Handy–Bessis bounds for a planar rotor in the potential 5 cos 2φ + 6 cos 3φ − 3 sin 3φ

A planar rotor has H = n² + V in units of its rotational constant, with V = 5 cos 2φ + 6 cos 3φ − 3 sin 3φ and n = −i d/dφ on functions of period 2π. V has a local minimum of −10.7 at φ ≈ −1.29; a local minimum of −8.50 at φ ≈ 1.04; a local minimum of −2.06 at φ ≈ 2.91; a local maximum of 3.50 at φ ≈ 2.09; a local maximum of 6.48 at φ ≈ −2.42; a local maximum of 11.5 at φ ≈ −0.116. Bound the lowest level, E₀.

Bounds, including derived ones, are rounded outwards (lower ones down, upper ones up). Widths come from the printed numbers.

The lowest state has no node, so cₜ = ∫ψ cos tφ dφ and sₜ = ∫ψ sin tφ dφ are the moments of a positive measure. For a test function h, (H − E)h = R with
  R = −h″ + (5 cos 2φ + 6 cos 3φ − 3 sin 3φ − E)h.
At E = E₀, ∫Rψ dφ = 0. Taking h = cos tφ and sin tφ gives
  3cₜ₊₃ + 2.5cₜ₊₂ + [t² − E]cₜ + 2.5cₜ₋₂ + 3cₜ₋₃ − 1.5sₜ₊₃ + 1.5sₜ₋₃ = 0
  1.5cₜ₊₃ − 1.5cₜ₋₃ + 3sₜ₊₃ + 2.5sₜ₊₂ + [t² − E]sₜ + 2.5sₜ₋₂ + 3sₜ₋₃ = 0
With c₀ = 1, in terms of E, c₁, s₁, c₂, s₂ and c₃,
  s₃ = (−E + 5c₂ + 6c₃)/3
  s₄ = (10E + 21c₁ − 6Ec₁ + 18s₁ + 12Es₁ − 14c₂ + 27s₂ − 45c₃)/45
  c₄ = (5E − 42c₁ + 12Ec₁ + 9s₁ + 6Es₁ − 52c₂ + 36s₂ − 60c₃)/45
  s₅ = (15 − 5E + 8c₁ + 8Ec₁ + 18s₁ − 6Es₁ + 16c₂ − 6Ec₂ − 54s₂ + 12Es₂ + 10c₃)/45
  c₅ = (−90 − 20E − 18c₁ − 18Ec₁ + 72s₁ − 24Es₁ − 26c₂ + 36Ec₂ − 171s₂ + 18Es₂ + 165c₃)/135

Their Toeplitz matrix must be positive. Where that fails, some h has R > 0, which the integral above forbids at E₀. At E = −7.5,
  h = 10.2 − cos φ + 12 sin φ − 4 cos 2φ − cos 3φ
  h″ = cos φ − 12 sin φ + 16 cos 2φ + 9 cos 3φ
  R = 63.5 − 25.5 cos φ + 78 sin φ − 16 cos 2φ − 34.5 sin 2φ + 42.2 cos 3φ − 0.6 sin 3φ + 5 cos 4φ + 37.5 sin 4φ − 14.5 cos 5φ + 6 sin 5φ − 3 cos 6φ + 1.5 sin 6φ
R is positive, with minimum 0.31 at φ ≈ −1.32. As h > 0 too, the local energy E + R/h exceeds E, and E₀ > −7.5 (Barta).
The table has the best bounds found as more moments are used, each with an exactly checked h. Diagonalization guides the search for E. The interval's width is relative to the first excitation energy, E₁ − E₀ ≈ 1.66.

moments up to | matrix size | E₀ | width | seconds
harmonic 4 | 5 | [−10.25, 6.63] | 10 | 0.04
harmonic 6 | 7 | [−6.81, 0.59] | 4.5 | 0.05
harmonic 8 | 9 | [−5.63, −2.81] | 1.7 | 0.08
harmonic 10 | 11 | [−5.27, −5.00] | 0.16 | 0.1
harmonic 12 | 13 | [−5.147, −5.111] | 0.022 | 0.2
harmonic 14 | 15 | [−5.1311, −5.1272] | 0.0023 | 0.2
harmonic 16 | 17 | [−5.12932, −5.12900] | 1.9×10⁻⁴ | 0.3
harmonic 20 | 21 | [−5.1291596, −5.1291583] | 7.8×10⁻⁷ | 0.5
harmonic 24 | 25 | [−5.12915896, −5.12915894] | 1.2×10⁻⁸ | 1

E₀ is concave in the coefficient of sin 3φ in V, with slope ⟨sin 3φ⟩. The same method gives E₀ ≥ −5.2202092 at −3.2 and E₀ ≥ −5.0398821 at −2.8. The chords to E₀ ≤ −5.12915894 at −3 put ⟨sin 3φ⟩ in [0.4463, 0.4553], and diagonalization gives 0.4509.

Perturbation theory about the free rotor multiplies its lowest state by 1 + h₁ + h₂ + …, with
  h₁ = (−15 cos 2φ − 8 cos 3φ + 4 sin 3φ)/12
  h₂ = (31200 cos φ − 15600 sin φ + 1125 cos 4φ + 1248 cos 5φ − 624 sin 5φ + 240 cos 6φ − 320 sin 6φ)/5760
Its energy term vanishes at order 3. Its partial sums, of the terms as rounded, compare with the best bounds on E₀ as follows.

order | energy term | sum | (sum − nearer bound)/(E₁ − E₀)
0 and 1 | 0 | 0 | 3.1
2 | −5.625 | −5.625 | −0.30
4 | ≈ −13.506 | −19.131 | −8.4
5 | 30625/1024 ≈ 29.907 | 10.776 | 9.6
6 | ≈ −54.444 | −43.668 | −23

Let E* be the lowest level for V = 5 cos 2φ + 3 cos 3φ − 3 sin 3φ. With test functions h,
  R = −h″ + (5 cos 2φ + 3 cos 3φ − 3 sin 3φ − E)h
  1.5cₜ₊₃ + 2.5cₜ₊₂ + [t² − E]cₜ + 2.5cₜ₋₂ + 1.5cₜ₋₃ − 1.5sₜ₊₃ + 1.5sₜ₋₃ = 0
  1.5cₜ₊₃ − 1.5cₜ₋₃ + 1.5sₜ₊₃ + 2.5sₜ₊₂ + [t² − E]sₜ + 2.5sₜ₋₂ + 1.5sₜ₋₃ = 0
  s₃ = (−E + 5c₂ + 3c₃)/3
  s₄ = (5E + 21c₁ − 6Ec₁ + 9s₁ + 6Es₁ − 7c₂)/18
  c₄ = (5E − 21c₁ + 6Ec₁ + 9s₁ + 6Es₁ − 25c₂ + 18s₂ − 30c₃)/18
At E = −6,
  h = 34 − 10 cos φ + 20 sin φ − 5 sin 2φ − cos 3φ + 10 sin 3φ
  h″ = 10 cos φ − 20 sin φ + 20 sin 2φ + 9 cos 3φ − 90 sin 3φ
  R = 187.5 − 90 cos φ + 122.5 sin φ + 125 cos 2φ − 65 sin 2φ + 62 cos 3φ + 98 sin 3φ + 15 cos 4φ + 32.5 sin 4φ − 10 cos 5φ + 17.5 sin 5φ + 13.5 cos 6φ + 16.5 sin 6φ
R is positive, with minimum 0.48 at φ ≈ −1.32. Also h > 0, so E* > −6.
Moments up to harmonic 24 put E* in [−4.03466955, −4.03466954], and E* − E₀ in [1.09448939, 1.09448942].